Testing second-order perturbation theory for a linear rotor in an axial field

(a) A linear rotor has H = L² + V with V = 6 cos θ − (1/2) cos²θ, in units of its rotational constant. E₀ is its lowest energy. Let C be the energy through second order in P = V. First order is too high and the second-order term is negative, which suggests E₀ ≥ C. Prove or refute this.
(b) As in (a), with V = 6 cos θ − 6 cos²θ.

Bounds are rounded outwards (lower ones down, upper ones up), and in the proof C is rounded towards E₀. Gaps and percentages come from the rounded numbers as printed.

(a) The ground state has no node, so work among functions of θ alone. Here ∇²ψ = ψ″ + ψ′ cot θ, with weight sin θ. With c = cos θ ∈ [−1, 1], V = 6c − c²/2.

Without P = 6c − c²/2 the state is φ = 1, at energy 0. Averaging over the normalized measure, ⟨cⁿ⁺²⟩/⟨cⁿ⟩ = (n + 1)/(n + 3) and odd moments vanish, so ⟨c²⟩ = 1/3 and ⟨c⁴⟩ = 1/5. Then the first order is ⟨−c²/2 + 6c⟩ = −1/6. The correction gφ solves −∇²g = c²/2 − 6c − 1/6, and matching powers gives g = c²/12 − 3c. The second order is
  ⟨g(P + 1/6)⟩ = ⟨−c⁴/24 + 2c³ − 1295c²/72 − c/2⟩ = −1/120 − 1295/216 = −1621/270
so C = −1/6 − 1621/270 = −833/135 < −6.170.

For real W(θ), integrating ‖ψ′ + Wψ‖² by parts gives H = A†A + U, with A = d/dθ + W and U = V + div W − W², where div W = W′ + W cot θ. As A†A ≥ 0, E₀ ≥ inf U, and a number lies under U if the difference can be written with no negative term. With W = a sin θ, U = (a² − 1/2)c² + (2a + 6)c − a², and inf U is largest near a = −1.57. For W = −(3/2) sin θ,
  div W = −3c and W² = 9/4 − 9c²/4
  U = 7c²/4 + 3c − 9/4
  U + 99/28 = 7c²/4 + 3c + 9/7 = (7/4)(c + 6/7)² ≥ 0
so E₀ ≥ −99/28 > −3.536. That exceeds C, so the claim is true here.

Upper bound. The mean energy of any trial state is at least E₀. Take ψ = 1 − c, so that ψ′ = sin θ. Averaging over the normalized measure, ⟨cⁿ⁺²⟩/⟨cⁿ⟩ = (n + 1)/(n + 3) and odd moments vanish, so ⟨c²⟩ = 1/3 and ⟨c⁴⟩ = 1/5. Then
  norm = ⟨c² − 2c + 1⟩ = 1/3 + 1 = 4/3
  kinetic = ⟨−c² + 1⟩ = −1/3 + 1 = 2/3
  potential = ⟨−c⁴/2 + 7c³ − 25c²/2 + 6c⟩ = −1/10 − 25/6 = −64/15
and E₀ ≤ (2/3 − 64/15)/(4/3) = −27/10 = −2.7.

A more flexible state does better. Take ψ = 1 − 5c/2 + 3c²/2, so that ψ′ = (5/2 − 3c) sin θ. With ⟨c⁶⟩ = 1/7 as well,
  norm = ⟨9c⁴/4 − 15c³/2 + 37c²/4 − 5c + 1⟩ = 9/20 + 37/12 + 1 = 68/15
  kinetic = ⟨−9c⁴ + 15c³ + 11c²/4 − 15c + 25/4⟩ = −9/5 + 11/12 + 25/4 = 161/30
  potential = ⟨−9c⁶/8 + 69c⁵/4 − 397c⁴/8 + 58c³ − 61c²/2 + 6c⟩ = −9/56 − 397/40 − 61/6 = −4253/210
and E₀ ≤ (161/30 − 4253/210)/(68/15) = −1563/476 < −3.283.

So −3.536 ≤ E₀ ≤ −3.283, a gap of 8.0% of the zero-point energy (3.15). Numerically (uncertified) E₀ ≈ −3.3505. On the same scale the lower bound misses it by 5.9%, and the upper bounds −2.700 and −3.283 by 21% and 2.1%. C ≈ −6.1704 lies below the numerical E₀ by 90% of that scale.

(b) With c = cos θ ∈ [−1, 1], V = 6c − 6c².

Without P = 6c − 6c² the state is φ = 1, at energy 0. Averaging over the normalized measure, ⟨cⁿ⁺²⟩/⟨cⁿ⟩ = (n + 1)/(n + 3) and odd moments vanish, so ⟨c²⟩ = 1/3 and ⟨c⁴⟩ = 1/5. Then the first order is ⟨−6c² + 6c⟩ = −2. The correction gφ solves −∇²g = 6c² − 6c − 2, and matching powers gives g = c² − 3c. The second order is
  ⟨g(P + 2)⟩ = ⟨−6c⁴ + 24c³ − 16c² − 6c⟩ = −6/5 − 16/3 = −98/15
so C = −2 − 98/15 = −128/15 < −8.53.

With W = a sin θ, U = (a² − 6)c² + (2a + 6)c − a², and inf U is largest near a = −2.56. For W = −(41/16) sin θ,
  div W = −41c/8 and W² = 1681/256 − 1681c²/256
  U = 145c²/256 + 7c/8 − 1681/256
  U + 8853/1280 = 145c²/256 + 7c/8 + 7/20 = (145/256)(c + 112/145)² + 7/580 ≥ 0
so E₀ ≥ −8853/1280 > −6.92. That exceeds C, so the claim is true here.

Upper bound. Take ψ = 1 − 2c, so that ψ′ = 2 sin θ. Averaging over the normalized measure, ⟨cⁿ⁺²⟩/⟨cⁿ⟩ = (n + 1)/(n + 3) and odd moments vanish, so ⟨c²⟩ = 1/3 and ⟨c⁴⟩ = 1/5. Then
  norm = ⟨4c² − 4c + 1⟩ = 4/3 + 1 = 7/3
  kinetic = ⟨−4c² + 4⟩ = −4/3 + 4 = 8/3
  potential = ⟨−24c⁴ + 48c³ − 30c² + 6c⟩ = −24/5 − 10 = −74/5
and E₀ ≤ (8/3 − 74/5)/(7/3) = −26/5 = −5.2.

A more flexible state does better. Take ψ = 1 − 4c + 4c², so that ψ′ = (4 − 8c) sin θ. With ⟨c⁶⟩ = 1/7 as well,
  norm = ⟨16c⁴ − 32c³ + 24c² − 8c + 1⟩ = 16/5 + 8 + 1 = 61/5
  kinetic = ⟨−64c⁴ + 64c³ + 48c² − 64c + 16⟩ = −64/5 + 16 + 16 = 96/5
  potential = ⟨−96c⁶ + 288c⁵ − 336c⁴ + 192c³ − 54c² + 6c⟩ = −96/7 − 336/5 − 18 = −3462/35
and E₀ ≤ (96/5 − 3462/35)/(61/5) = −2790/427 < −6.53.

So −6.92 ≤ E₀ ≤ −6.53, a gap of 7.6% of the zero-point energy (5.12). Numerically (uncertified) E₀ ≈ −6.883. On the same scale the lower bound misses it by 0.72%, and the upper bounds −5.20 and −6.53 by 33% and 6.9%. C ≈ −8.533 lies below the numerical E₀ by 32% of that scale.